A donor with mass ratio 5, m = 2, odd in z: a lower bound from the local energy, built term by term

An electron moves at distance r from a charge 1 fixed at the origin, and at distance ρ from the z axis. Its mass is 5 along z and 1 across, so throughout, the z terms of ∇² and of products of gradients are divided by 5. E is the lowest level with angular momentum 2 about the z axis that is odd in z. In the crystal's effective atomic units
  H = −∇²/2 + V, with V = −1/r.
A large variational calculation gives E ≈ −0.0478450 (computed), and the continuum for this symmetry starts at 0. The task is to prove a lower bound without a basis set.

The configurations are 0 ≤ ρ ≤ r. The lowest state is unique and has no nodes beyond those that its symmetry forces, so it is χ times a function of r and ρ, where χ = (x + iy)²z. As ∇²χ = 0, ∇²(χf) = χΔf, where Δf = ∇²f + 2∇χ·∇f/χ. Then
  |∇r|² = 1/5 + 4ρ²/(5r²), |∇ρ|² = 1, ∇r·∇ρ = ρ/r, Δr = 32/(5r) − 4ρ²/(5r³), Δρ = 5/ρ.

The local energy of φ = χ exp(−S) is
  W = Hφ/φ = V + ΔS/2 − |∇S|²/2.
For any state ψ of this form, integration by parts gives ⟨ψ|H − W|ψ⟩ = ∫|∇ψ − ψ∇φ/φ|²/2 ≥ 0, so E ≥ inf W (Barta's inequality). Here S must be finite inside the region. It may have cusps, but no kink across a surface, which would add a delta function to W. W is concave in the coefficients of S, so optimizing them is a convex problem with one constraint for each configuration, and only a few constraints are active. Adding a multiple of f to S changes W at the rate Δf/2 − ∇S·∇f. It can raise the best bound by at most its coefficient times the sum of these rates, weighted by the active constraints' Lagrange multipliers. Limits are for ε → 0⁺. Where W diverges, the constraint is that its leading coefficient is not negative, and the rates are those of that coefficient. The rates use the printed coefficients. Multipliers and optimized values are only computed. The multipliers add up to 1, apart from those where W diverges, and negligible ones are left out. “Proved” means that W ≥ the bound, with its denominators cleared, was verified rigorously for all configurations by Bernstein subdivision. Proved bounds are rounded down, and the gaps and their percentages come from the bounds and E as printed.

Start with S = αr, for which
  W = (16α − 5)/(5r) − 2αρ²/(5r³) − α²/10 − 2α²ρ²/(5r²).
With α = 0.358, E ≥ −0.0641 is proved, which leaves a gap of 0.016 to the computed E.
At the optimum, the active constraints are:
  (1) r = 5, ρ = 5 (perpendicular to the axis): W = −α²/2 + 14α/25 − 1/5, multiplier 0.64
  (2) r = 1/ε, ρ = 1/ε (far away, perpendicular to the axis): W → −α²/2, multiplier 0.36
Constraint (1) lies on r = ρ, where
  W = (14α − 5)/(5ρ) − α²/2.

Each new term comes from a scan of simple ones, with constants sized from the variational wave function. Every candidate in turn is added, with all the coefficients roughly optimized, and one is picked by how much of the gap it closes, with a penalty for a long Δf. The other candidates shown are sampled afterwards, favouring those that gain, but leaving out any that beat it or nearly tie. Pairs of the candidates shown are tried too, though some may be skipped. A pair is kept only if it looks clearly better than those tried that include the term picked and have no tiny coefficient. The search also tries dropping a term that it added earlier, or changing any constant in it. These tries are reported only when they are adopted.

Round 1. About 70 candidates are tried for a term βf, including these:
  f = ln(100 + ρ²), Δf = 12/(100 + ρ²) − 4ρ²/(100 + ρ²)².
  f = ρ²/(5 + r), Δf = 12/(5 + r) − 52ρ²/(5r(5 + r)²) + 4ρ⁴/(5r³(5 + r)²) + 8ρ⁴/(5r²(5 + r)³) + 2ρ²/(5(5 + r)³).
  f = ρ²/(10 + ρ), Δf = 12/(10 + ρ) − 9ρ/(10 + ρ)² + 2ρ²/(10 + ρ)³.
  f = ρ³/r², Δf = 21ρ/r² − 118ρ³/(5r⁴) + 32ρ⁵/(5r⁶).
  f = rρ²/(50 + r²), Δf = 12r/(50 + r²) + 52ρ²/(5r(50 + r²)) − 4ρ⁴/(5r³(50 + r²)) − 22rρ²/(50 + r²)² − 16ρ⁴/(5r(50 + r²)²) + 8r³ρ²/(5(50 + r²)³) + 32rρ⁴/(5(50 + r²)³).
The rates are left out, because not all their weighted sums are reliable.
With all the coefficients optimized again:
  f | best β | bound
  ln(100 + ρ²) | no gain (meaning under about 1% of what is left to gain)
  ρ²/(5 + r) | −0.26 | −0.0548
  ρ²/(10 + ρ) | −0.077 | −0.0631
  ρ³/r² | −0.037 | −0.0598
  rρ²/(50 + r²) | no gain
Keep ρ²/(5 + r), so that S = αr + βρ²/(5 + r).
With β = −0.26 and α = 0.58, E ≥ −0.0549 is proved, which leaves a gap of 0.0071.
At the optimum, the active constraints are:
  (1) r = 8.3, ρ = 8.3 (perpendicular to the axis): multiplier 0.86
  (2) r = 14, ρ = 0 (along the axis): W = −α²/10 + 8α/35 + 6β/19 − 1/14, multiplier 0.14
Constraint (2) lies on ρ = 0, where
  W = (16α − 5)/(5r) − α²/10 + 6β/(5 + r).

Round 2. About 70 candidates are tried for a term γf, including these:
  f = ρ⁴/(30 + r)³, Δf = 32ρ²/(30 + r)³ − 216ρ⁴/(5r(30 + r)⁴) + 12ρ⁶/(5r³(30 + r)⁴) + 48ρ⁶/(5r²(30 + r)⁵) + 12ρ⁴/(5(30 + r)⁵).
  f = ρ⁴/(200 + r²), Δf = 32ρ²/(200 + r²) − 146ρ⁴/(5(200 + r²)²) + 8r²ρ⁴/(5(200 + r²)³) + 32ρ⁶/(5(200 + r²)³). It makes ε²W → −2γ² at r = 1/ε, ρ = 1/ε, so γ = 0.
  f = rρ²/(10 + r), Δf = 12r/(10 + r) + 52ρ²/(5r(10 + r)) − 4ρ⁴/(5r³(10 + r)) − 4ρ⁴/(5r²(10 + r)²) − 54ρ²/(5(10 + r)²) + 2rρ²/(5(10 + r)³) + 8ρ⁴/(5r(10 + r)³). It makes ε²W → −2γ² at r = 1/ε, ρ = 1/ε, so γ = 0.
  f = ρ³/r².
  f = ρ⁴/(5 + r)³, Δf = 32ρ²/(5 + r)³ − 216ρ⁴/(5r(5 + r)⁴) + 12ρ⁶/(5r³(5 + r)⁴) + 48ρ⁶/(5r²(5 + r)⁵) + 12ρ⁴/(5(5 + r)⁵).
  f = ρ⁶/r⁵, Δf = 60ρ⁴/r⁵ − 86ρ⁶/r⁷ + 28ρ⁸/r⁹.
  f = ρ²/(r(10 + r)), Δf = 12/(r(10 + r)) − 10ρ²/(r³(10 + r)) + 12ρ⁴/(5r⁵(10 + r)) − 10ρ²/(r²(10 + r)²) + 12ρ⁴/(5r⁴(10 + r)²) + 2ρ²/(5r(10 + r)³) + 8ρ⁴/(5r³(10 + r)³).
With all the coefficients optimized again:
  f | rates at (1), (2) | weighted sum | best γ | bound
  ρ⁴/(30 + r)³ | 0.0024, 0 | 0.0021 | no gain
  ρ³/r² | −0.13, 0 | −0.11 | −0.079 | −0.0502
  ρ⁴/(5 + r)³ | −0.020, 0 | −0.017 | −0.092 | −0.0537
  ρ⁶/r⁵ | −0.24, 0 | −0.21 | −0.029 | −0.0496
  ρ²/(r(10 + r)) | −0.0062, 0.018 | −0.0028 | −0.44 | −0.0540
Keep ρ⁶/r⁵, so that S = αr + βρ²/(5 + r) + γρ⁶/r⁵.
With γ = −0.03, β = −0.24 and α = 0.585, E ≥ −0.04962 is proved, which leaves a gap of 0.0018.
At the optimum, the active constraints are:
  (1) r = 9.3, ρ = 8.1 (at 61° to the axis): multiplier 0.675
  (2) r = 11, ρ = 11 (perpendicular to the axis): multiplier 0.32
  (3) r = 17, ρ = 0 (along the axis): W = −α²/10 + 16α/85 + 3β/11 − 1/17, multiplier 0.005

Round 3. About 70 candidates are tried for a term δf, including these:
  f = r²ρ²/(200 + r²), Δf = 12r²/(200 + r²) + 106ρ²/(5(200 + r²)) − 114r²ρ²/(5(200 + r²)²) − 32ρ⁴/(5(200 + r²)²) + 8r⁴ρ²/(5(200 + r²)³) + 32r²ρ⁴/(5(200 + r²)³). It makes ε²W → −2δ² at r = 1/ε, ρ = 1/ε, so δ = 0.
  f = r²ρ²/(50 + r²), Δf = 4(7500r² + 13250ρ² + 300r⁴ + 245r²ρ² − 80ρ⁴ + 3r⁶)/(50 + r²)³. It makes ε²W → −2δ² at r = 1/ε, ρ = 1/ε, so δ = 0.
  f = ln(200 + r²), Δf = 66/(5(200 + r²)) − 4r²/(5(200 + r²)²) − 16ρ²/(5(200 + r²)²).
  f = ρ⁴/(r³(10 + r)), Δf = 32ρ²/(r³(10 + r)) − 204ρ⁴/(5r⁵(10 + r)) + 12ρ⁶/(r⁷(10 + r)) − 66ρ⁴/(5r⁴(10 + r)²) + 28ρ⁶/(5r⁶(10 + r)²) + 2ρ⁴/(5r³(10 + r)³) + 8ρ⁶/(5r⁵(10 + r)³).
  f = ρ²/(50 + r²), Δf = 12/(50 + r²) − 106ρ²/(5(50 + r²)²) + 8r²ρ²/(5(50 + r²)³) + 32ρ⁴/(5(50 + r²)³).
With all the coefficients optimized again:
  f | rates at (1), (2), (3) | weighted sum | best δ | bound
  ln(200 + r²) | 0.0037, −0.0050, 0.0049 | 0.00092 | 1.1 | −0.04902
  ρ⁴/(r³(10 + r)) | 0.0015, −0.0082, 0 | −0.0016 | −0.18 | −0.04942
  ρ²/(50 + r²) | −0.00060, −0.0098, 0.018 | −0.0035 | −0.13 | −0.04930
Keep ln(200 + r²), so that S = αr + βρ²/(5 + r) + γρ⁶/r⁵ + δ ln(200 + r²).
With δ = 1, γ = −0.03, β = −0.24 and α = 0.51, E ≥ −0.04908 is proved, which leaves a gap of 0.0012.
At the optimum, the active constraints are:
  (1) r = 7.7, ρ = 6.4 (at 56° to the axis): multiplier 0.5
  (2) r = 15, ρ = 15 (perpendicular to the axis): multiplier 0.47
  (3) r = 18, ρ = 0 (along the axis): multiplier 0.03

Round 4. About 60 candidates are tried for a term ηf, including these:
  f = r/(50 + ρ²), Δf = 32/(5r(50 + ρ²)) − 4ρ²/(5r³(50 + ρ²)) − 12r/(50 + ρ²)² − 4ρ²/(r(50 + ρ²)²) + 8rρ²/(50 + ρ²)³. It makes ε²W → −2η²/1265625 at r = 1/ε + 5, ρ = 5, so η = 0.
  f = ρ⁴/(5 + r)³.
  f = ρ⁴/(5 + r)⁴, Δf = 32ρ²/(5 + r)⁴ − 288ρ⁴/(5r(5 + r)⁵) + 16ρ⁶/(5r³(5 + r)⁵) + 16ρ⁶/(r²(5 + r)⁶) + 4ρ⁴/(5 + r)⁶.
  f = ρ⁴/(10 + r)⁴, Δf = 32ρ²/(10 + r)⁴ − 288ρ⁴/(5r(10 + r)⁵) + 16ρ⁶/(5r³(10 + r)⁵) + 16ρ⁶/(r²(10 + r)⁶) + 4ρ⁴/(10 + r)⁶.
With all the coefficients optimized again:
  f | rates at (1), (2), (3) | weighted sum | best η | bound
  ρ⁴/(5 + r)³ | 0.0887, −0.126, 0 | −0.015 | −0.030 | −0.04876
  ρ⁴/(5 + r)⁴ | 0.00489, −0.00515, 0 | 0.000025 | no gain
  ρ⁴/(10 + r)⁴ | 0.0019, −0.0026, 0 | −0.00027 | −1.8 | −0.04867
Keep ρ⁴/(10 + r)⁴, so that S = αr + βρ²/(5 + r) + γρ⁶/r⁵ + δ ln(200 + r²) + ηρ⁴/(10 + r)⁴.
With η = −2, δ = 1.6, γ = −0.017, β = −0.239 and α = 0.476, E ≥ −0.0487 is proved, which leaves a gap of 0.00086.
At the optimum, the active constraints are:
  (1) r = 11, ρ = 9 (at 55° to the axis): multiplier 0.477
  (2) r = 13.3, ρ = 13.3 (perpendicular to the axis): multiplier 0.38
  (3) r = 5.59, ρ = 5.13 (at 67° to the axis): multiplier 0.14
  (4) r = 19, ρ = 0 (along the axis): multiplier 0.003

Round 5. Try other constants in the term ρ²/(5 + r), written as ρ²/(k + r):
  k = 1: −0.04885
  k = 2: −0.04842
  k = 10: −0.04942
  k = 30: −0.05087
Keep k = 2, so that S = αr + βρ²/(2 + r) + γρ⁶/r⁵ + δ ln(200 + r²) + ηρ⁴/(10 + r)⁴.
With η = −4.3, δ = 1.3, γ = −0.011, β = −0.18 and α = 0.48, E ≥ −0.04845 is proved, which leaves a gap of 0.00061.
At the optimum, the active constraints are:
  (1) r = 10, ρ = 8.2 (at 55° to the axis): multiplier 0.55
  (2) r = 18, ρ = 18 (perpendicular to the axis): multiplier 0.34
  (3) r = 5, ρ = 5 (perpendicular to the axis): multiplier 0.08
  (4) r = 5.4, ρ = 5 (at 68° to the axis): multiplier 0.03

Round 6. About 55 candidates are tried for a term ζf, including these:
  f = ln(100 + ρ²).
  f = ρ²/(r(5 + r)), Δf = 12/(r(5 + r)) − 10ρ²/(r³(5 + r)) + 12ρ⁴/(5r⁵(5 + r)) − 10ρ²/(r²(5 + r)²) + 12ρ⁴/(5r⁴(5 + r)²) + 2ρ²/(5r(5 + r)³) + 8ρ⁴/(5r³(5 + r)³).
  f = ρ⁴/(5 + r)⁴.
  f = ρ², Δf = 12. It makes ε²W → −2ζ² at r = 1/ε, ρ = 1/ε, so ζ = 0.
  f = ρ²/(30 + ρ), Δf = 12/(30 + ρ) − 9ρ/(30 + ρ)² + 2ρ²/(30 + ρ)³.
  f = ρ²/(10 + r)², Δf = 12/(10 + r)² − 104ρ²/(5r(10 + r)³) + 8ρ⁴/(5r³(10 + r)³) + 24ρ⁴/(5r²(10 + r)⁴) + 6ρ²/(5(10 + r)⁴).
With all the coefficients optimized again:
  f | rates at (1), (2), (3), (4) | weighted sum | best ζ | bound
  ln(100 + ρ²) | 0.00778, −0.0168, 0.0181, 0.0212 | 0.00065 | 0.12 | −0.04837
  ρ²/(r(5 + r)) | 0.0021, −0.0034, −0.0057, 0.0025 | −0.00038 | −0.076 | −0.04840
  ρ⁴/(5 + r)⁴ | 0.0030, −0.0049, 0.0039, 0.0059 | 0.00047 | 0.24 | −0.04835
  ρ²/(30 + ρ) | 0.0420, −0.103, 0.0653, 0.0755 | −0.0044 | −0.0084 | −0.04841
  ρ²/(10 + r)² | 0.0019, −0.0039, 0.0041, 0.0057 | 0.00022 | 0.20 | −0.04839
Keep ρ⁴/(5 + r)⁴, so that S = αr + βρ²/(2 + r) + γρ⁶/r⁵ + δ ln(200 + r²) + ηρ⁴/(10 + r)⁴ + ζρ⁴/(5 + r)⁴.
With ζ = 0.2, η = −4.4, δ = 1.3, γ = −0.012, β = −0.1813 and α = 0.4781, E ≥ −0.04837 is proved, which leaves a gap of 0.00053.
At the optimum, the active constraints are:
  (1) r = 10.5, ρ = 8.5 (at 54° to the axis): multiplier 0.51
  (2) r = 13, ρ = 13 (perpendicular to the axis): multiplier 0.41
  (3) r = 4.9, ρ = 4.5 (at 67° to the axis): multiplier 0.07
  (4) r = 5.3, ρ = 5.3 (perpendicular to the axis): multiplier 0.01

Round 7. About 35 candidates are tried for a term κf, including these:
  f = ρ²/(30 + ρ).
  f = ln(500 + r²), Δf = 66/(5(500 + r²)) − 4r²/(5(500 + r²)²) − 16ρ²/(5(500 + r²)²).
  f = r², Δf = 66/5. It makes ε²W → −2κ²/5 at r = 1/ε, ρ = 0, so κ = 0.
  f = rρ²/(30 + r), Δf = 12r/(30 + r) + 52ρ²/(5r(30 + r)) − 4ρ⁴/(5r³(30 + r)) − 4ρ⁴/(5r²(30 + r)²) − 54ρ²/(5(30 + r)²) + 2rρ²/(5(30 + r)³) + 8ρ⁴/(5r(30 + r)³). It makes ε²W → −2κ² at r = 1/ε, ρ = 1/ε, so κ = 0.
  f = ln(500 + ρ²), Δf = 12/(500 + ρ²) − 4ρ²/(500 + ρ²)².
  f = ln(50 + r²), Δf = 66/(5(50 + r²)) − 4r²/(5(50 + r²)²) − 16ρ²/(5(50 + r²)²).
With all the coefficients optimized again:
  f | rates at (1), (2), (3), (4) | weighted sum | best κ | bound
  ρ²/(30 + ρ) | 0.040, −0.056, 0.086, 0.059 | 0.0041 | 0.029 | −0.04826
  ln(500 + r²) | 0.0023, −0.0035, 0.0070, 0.0056 | 0.00028 | 0.91 | −0.04820
  ln(500 + ρ²) | 0.0031, −0.0044, 0.0063, 0.0045 | 0.00026 | 0.90 | −0.04818
  ln(50 + r²) | 0.00412, −0.0154, 0.0432, 0.0301 | −0.00089 | −0.27 | −0.04820
Keep ln(500 + ρ²), so that S = αr + βρ²/(2 + r) + γρ⁶/r⁵ + δ ln(200 + r²) + ηρ⁴/(10 + r)⁴ + ζρ⁴/(5 + r)⁴ + κ ln(500 + ρ²).
With κ = 0.9, ζ = 0.8, η = −6, δ = 1.17, γ = −0.0132, β = −0.202 and α = 0.4824, E ≥ −0.0482 is proved, which leaves a gap of 0.00036.

In all, S = 0.4824r − 0.202ρ²/(2 + r) − 0.0132ρ⁶/r⁵ + 1.17 ln(200 + r²) − 6ρ⁴/(10 + r)⁴ + 0.8ρ⁴/(5 + r)⁴ + 0.9 ln(500 + ρ²)
gives E ≥ −0.0482. The gap is 2.2% of the first one, and 0.74% of the binding energy. Optimized, all the terms give −0.04818, and leaving out one that was added earlier would give:
  without ρ²/(2 + r): −0.0604
  without ρ⁶/r⁵: −0.04902
  without ln(200 + r²): −0.04877
  without ρ⁴/(10 + r)⁴: −0.04920
  without ρ⁴/(5 + r)⁴: −0.04841